A one-dimensional complex ABC with contact forces

The real line holds one particle A of mass 1 and charge −1, one particle B of mass 4 and charge 1 and one particle C of mass 1 and charge 3. H = Σpᵢ²/2mᵢ + Σgᵢⱼδ(xᵢ − xⱼ) over three pairs (ħ = 1), with the charges' products g(AB) = −1, g(AC) = −3 and g(BC) = 3. Is ABC stable, and where is the bottom E of its spectrum?

Decimal bounds, including those on the binding energy, are rounded outwards (lower ones down, upper ones up). Percentages come from the printed bounds.

A pair of reduced mass μ has the cusp exp(−κ|x|), with κ = −μg: κ(AB) = 1 × 4/5 = 4/5, κ(AC) = 3 × 1/2 = 3/2 and κ(BC) = −3 × 4/5 = −12/5. So AB is bound at −½ × 4/5 × 1 = −2/5 and AC is bound at −½ × 3/2 × 3 = −9/4.

Hall–Post: the internal kinetic energy is the sum of the pairs' relative ones with weights (mᵢ + mⱼ)/6, and each weight divides that pair's energy. Dropping the BC repulsion leaves E ≥ −(2/5)/(5/6) − (9/4)/(1/3) = −723/100 = −7.2300.

Barta: E is at least the least Hψ/ψ of any positive ψ. The product ψ of the three cusps cancels every δ, and decays in each gap at the rate a = Σκ of the pairs spanning it. With vᵢ = −∂ᵢ ln ψ/mᵢ, the three orderings up to reflection have
ordering | a | v | Hψ/ψ = −Σ½mv²
ABC | 23/10, −9/10 | −23/10, 4/5, −9/10 | −529/200 − 32/25 − 81/200 = −433/100
ACB | 23/10, −8/5 | −23/10, 39/10, −2/5 | −529/200 − 1521/200 − 8/25 = −1057/100
BAC | −8/5, −9/10 | 2/5, −7/10, −9/10 | −8/25 − 49/200 − 81/200 = −97/100
The least value, in ACB, proves E ≥ −1057/100 = −10.5700. The rate between B and AC is −8/5, so ψ is not normalizable and is no trial state.

The v need not be a gradient. Squaring ∂ᵢ + mᵢvᵢ proves E ≥ −max Σ½mv² whenever the separation speeds of two neighbours, before and after their exchange, add up to at least −2g: 2 for AB, 6 for AC and −6 for BC. The optimum rounds to this, with v reversed and negated in mirror images.
ordering | v | Σ½mv²
ABC | −2.01, 0.5, 0 | 2.52005
ACB | −1.59, 1.59, 0 | 2.5281
BAC | −0.3, −0.81, 2.01 | 2.5281
In ACB, for instance, AC has 3.18 + 2.82 = 6 with CAB and CB has −1.59 − 0.5 = −2.09 with ABC. Hence E ≥ −2.5281.

For an upper bound, let the rate in a gap depend freely on the two groups that it separates: a = 1.5 for A–BC, 0.01 for B–AC and 1.5 for C–AB.
ordering | probability, rounded to sum to 1 | v | Σ½mv² | contacts Σga
ABC | 0.0034 | −1.5, 0, 1.5 | 2.250 | −1.5 + 4.5 = 3
ACB | 0.4983 | −1.5, 1.49, 0.0025 | 2.235 | −4.5 + 0.03 = −4.47
BAC | 0.4983 | −0.0025, −1.49, 1.5 | 2.235 | −0.01 − 4.5 = −4.51
The unrounded entries give E ≤ −2.2300, and sums of 3, 8 and 24 such functions give −2.2496, −2.2497 and −2.2499 (0.25 s).

Against E ≤ −9/4, the energy of separated fragments, relative gaps are 221% for Hall–Post, 370% for Barta and 12% for the unrounded v, whose bound is −2.5265 (5 ms). Dropping the BC repulsion lowers that to −2.842.

Thresholds are −9/4 for B + AC, −2/5 for C + AB and 0 for A + BC. The upper bound is not below the value for B + AC, so stability is left open, but the binding energy cannot exceed 0.2765.